Bosons with density-assisted hopping on the triangular lattice at filling 1/2

Each site of the infinite triangular lattice holds any number of bosons, n = b†b. A site has 6 neighbours.
H = −Σ_⟨ij⟩ K_ij + Σ u_i, with K_ij = b_i†b_j + (1/3)b_i†(n_i + n_j)b_j + h.c. and u = 10n(n − 1).
Bound e, the lowest energy per site at mean density ⟨n⟩ = 1/2.

Bounds and percentage ranges are rounded outwards (lower ends down, upper ends up). Gaps and other percentages come from the printed numbers.

Anderson's bound writes H as a sum of overlapping cluster Hamiltonians h, each at least its lowest level. A chemical potential handles the density: replacing u by v = u + 3n shifts e by 1.5. Each h conserves N = Σ n, so small N can be diagonalized (levels at or near the minimum are rounded down, to certified floors). For the tail of large N, h is bounded by a sum of one-site floors, since K_ij ≤ κ_i + κ_j with κ = (2/3)n + (2/3)n².
A bond has h = −K₁₂ + (1/6)(v₁ + v₂). On |1, 1⟩, |2, 0⟩ (symmetrized) it is [1, −8/3; −8/3, 13/3]. For N = 0…3 the lowest levels are 0, −0.5001, −0.478, 0.726. For whole n the floor is n² − (11/6)n ≥ 2n − 11/3 on each end, so h ≥ 2N − 22/3, which is at least 0.6666 from N = 4 on. So e ≥ −1.5 + 3 × (−0.5001) ≥ −3.001.

For the star of bonds around a site, let h be 0.51u + 1.87n at the centre, plus the mean of 0.49u + 1.82n − 3K over its 6 neighbours. For N = 0…6 the lowest levels are 0, −0.367, −0.592, −0.7028, −0.7021, −0.581, −0.318, and none is below 0.129 from there to N = 12. For whole n the floor is 3.1n² − 5.23n ≥ 0.7n − 2.83 on the centre and (29/60)n² − (127/150)n ≥ 0.7n − 1.16 on each of 6 tips, so h ≥ 0.7N − 9.79, which is at least −0.69 from N = 13 on. The stars add up to H with u replaced by u + 3.69n, so e ≥ −1.845 − 0.7028 ≥ −2.548.

Trial states bound e from above. The best Gutzwiller product of one-site states that was found has probabilities P(0), P(1), … ≈ 0.536, 0.429, 0.034, 0.001, <0.001, … with |⟨b⟩| = 0.66. From its unrounded amplitudes, on-site energy 0.7472 and hopping −3.1308 give e ≤ −2.383. Products of clusters of 2 sites, holding 1/6 of the bonds, give −2.388. Those of 3 sites, holding 1/3 of the bonds, give −2.394. Those of 4 sites, holding 5/12 of the bonds, give −2.397.

In the table, a cluster's bonds first have equal weights within a class, each with its share of its ends. Then each u, n and bond gets its own weight. The chemical potential is optimized for every entry. Sectors up to the listed N are certified one by one, on symmetric states, which hold the lowest level by Perron–Frobenius. A star's rim is the bonds among its tips. Gaps from the reweighted bounds to −2.397 are relative to T = 3.12, the size of the hopping energy in the cluster product.
clusters | sites | N ≤ | states in the largest sector | e ≥ (equal) | e ≥ (reweighted) | gap | seconds
bonds | 2 | 24 | 13 | −3.001 | −3.001 | 19% | 0.06
triangles | 3 | 7 | 8 | −2.706 | −2.706 | 9.9% | 0.03
two triangles on one bond | 4 | 8 | 55 | −2.696 | −2.694 | 9.5% | 0.1
stars | 7 | 14 | 388 | −2.548 | −2.548 | 4.8% | 0.4
stars with their rims | 7 | 14 | 3513 | −2.556 | −2.547 | 4.8% | 1

Once averaged over the lattice's symmetries, a state has the same ⟨n⟩, ⟨u⟩ and ⟨K⟩ throughout each class, and reweighting exploits that. The optimum of the equally weighted stars with their rims has these uncertified averages:
part | averages | its best share of the class's u or K
α: 1 site of degree 6 | ⟨n⟩ = 0.50, ⟨u⟩ = 0.581 | 0.47
β: 6 sites of degree 3 | ⟨n⟩ = 0.50, ⟨u⟩ = 0.547 | 0.53
6 bonds α–β | ⟨K⟩ = 1.03 | 0.91
6 bonds β–β | ⟨K⟩ = 1.04 | 0.09
After reweighting, ⟨u⟩ = 0.572 on sites and ⟨K⟩ = 1.04 on bonds. Leaving the weights of n, of u or of the bonds unoptimized gives −2.554, −2.555 or −2.555. With all weights free, also making equivalent sites agree on every P(n) up to n = 4 adds nothing visible. At the reweighted optimum (−2.547) the 7-site cluster has N = 3 and 4 with weights 0.50 and 0.50, and P(n) ≈ 0.528, 0.444, 0.027, 0.001, <0.001, … on a site of degree 6, against 0.535, 0.431, 0.033, 0.001, <0.001, … in the cluster product. Thus −2.547 ≤ e ≤ −2.397, and the Gutzwiller bound is too high by 0.44% to 5.3% of T.

With the hopping scaled by s, using reweighted stars with their rims:
s | e ≥ | Gutzwiller e ≤ | its largest |⟨b⟩|
1/4 | −0.496 | −0.429 | 0.55
1/2 | −1.101 | −0.975 | 0.60
3/4 | −1.793 | −1.635 | 0.64
5/4 | −3.347 | −3.193 | 0.68
As e is concave in s, the true hopping energy at s = 1 is at least (−3.347 + 2.397)/0.25 = −3.8 and at most (−2.397 + 1.101)/0.5 = −2.592.